Eight impenetrable particles of unequal masses

Point particles of masses 1, 1, 1, 1, 2, 1, 1 and 2 keep that order in a hard box of length 1. H = −Σ(1/mᵢ)∂ᵢ², and ψ vanishes at every contact, so this is a billiard in an 8-simplex. Bound its ground energy E, in units of π².

Bounds are rounded outwards (lower ones down, upper ones up). Percentages come from the printed bounds.

Equal masses m are free fermions with E = 204/m, and adding mass lowers E, so 102 ≤ E ≤ 204.

Let s₀, …, s₈ be the gaps. Their product φ is positive, and its local energy Hφ/φ, whose minimum is a lower bound (Barta), is 2/(s₀s₁) + 2/(s₁s₂) + 2/(s₂s₃) + 2/(s₃s₄) + 1/(s₄s₅) + 2/(s₅s₆) + 2/(s₆s₇) + 1/(s₇s₈). Apply AM–GM with the weights (8, 6, 6, 7, 4, 7, 6, 6)/50. The resulting monomial is least at s = (8, 14, 12, 13, 11, 11, 13, 12, 6)/100, so π²E ≥ 8×50³/(6²⁴·7¹⁴·8²⁰·11²²·12³⁰·13²⁶·14¹⁴)^(1/50), or E ≥ 106.7.

Dropping the kinetic energy of every (k + 1)-th particle turns it into a wall that may stand anywhere. A block between walls costs e/length², and by Hölder the blocks together cost at least (Σ∛e)³. Unequal blocks are triangles and tetrahedra, certified by finite elements. Their e and all cube roots are rounded down.

k | frozen particles | blocks' masses and e | cost
1 | 1, 3, 5, 7 | (1) 1; (1) 1; (1) 1; (2) 1/2 | (1 + 1 + 1 + 0.793)³ ≥ 54.56
1 | 2, 4, 6, 8 | (1) 1; (1) 1; (2) 1/2; (1) 1 | (1 + 1 + 0.793 + 1)³ ≥ 54.56
2 | 1, 4, 7 | (1, 1) 5; (2, 1) 3.643; (2) 1/2 | (1.709 + 1.538 + 0.793)³ ≥ 65.93
2 | 2, 5, 8 | (1) 1; (1, 1) 5; (1, 1) 5 | (1 + 1.709 + 1.709)³ ≥ 86.23
2 | 3, 6 | (1, 1) 5; (1, 2) 3.643; (1, 2) 3.643 | (1.709 + 1.538 + 1.538)³ ≥ 109.5
3 | 1, 5 | (1, 1, 1) 14; (1, 1, 2) 11.25 | (2.410 + 2.240)³ ≥ 100.5
3 | 2, 6 | (1) 1; (1, 1, 2) 11.25; (1, 2) 3.643 | (1 + 2.240 + 1.538)³ ≥ 109.0
3 | 3, 7 | (1, 1) 5; (1, 2, 1) 11.72; (2) 1/2 | (1.709 + 2.271 + 0.793)³ ≥ 108.7
3 | 4, 8 | (1, 1, 1) 14; (2, 1, 1) 11.25 | (2.410 + 2.240)³ ≥ 100.5

Each particle moves in k of its k + 1 rows, so E ≥ 54.56 + 54.56 ≥ 109.1, E ≥ (65.93 + 86.23 + 109.5)/2 ≥ 130.8 and E ≥ (100.5 + 109.0 + 108.7 + 100.5)/3 ≥ 139.5. From above, try Πsᵃ, with a power a for each gap.

gap | adjacent Σ1/m | a | Σ(1/m)/(2a − 1) | mean s
s₀ | 1 | 5/4 | 2/3 | 3.5/34.5 = 0.101
s₁ | 1 + 1 = 2 | 3/2 | 1 | 4/34.5 = 0.116
s₂ | 1 + 1 = 2 | 3/2 | 1 | 4/34.5 = 0.116
s₃ | 1 + 1 = 2 | 3/2 | 1 | 4/34.5 = 0.116
s₄ | 1 + 1/2 = 3/2 | 3/2 | 3/4 | 4/34.5 = 0.116
s₅ | 1/2 + 1 = 3/2 | 3/2 | 3/4 | 4/34.5 = 0.116
s₆ | 1 + 1 = 2 | 3/2 | 1 | 4/34.5 = 0.116
s₇ | 1 + 1/2 = 3/2 | 3/2 | 3/4 | 4/34.5 = 0.116
s₈ | 1/2 | 1 | 1/2 | 3/34.5 = 0.087

With Σ(2a + 1) = 34.5 and the fourth column's sum, Dirichlet's integral gives π²E ≤ 33.5×32.5×(89/12)/4. A polynomial factor improves on it:

degree | terms | E ≤ | excess over 139.5 | time
0 | 1 | 204.6 | 47% | 10 ms
1 | 9 | 202.4 | 45% | 8 ms
2 | 45 | 188.1 | 35% | 10 ms
3 | 165 | 184.4 | 32% | 60 ms

So 139.5 ≤ E ≤ 184.4, where the lower bound is that of k = 3. The last trial state has the mean gaps (0.097, 0.122, 0.123, 0.123, 0.113, 0.112, 0.121, 0.111, 0.078).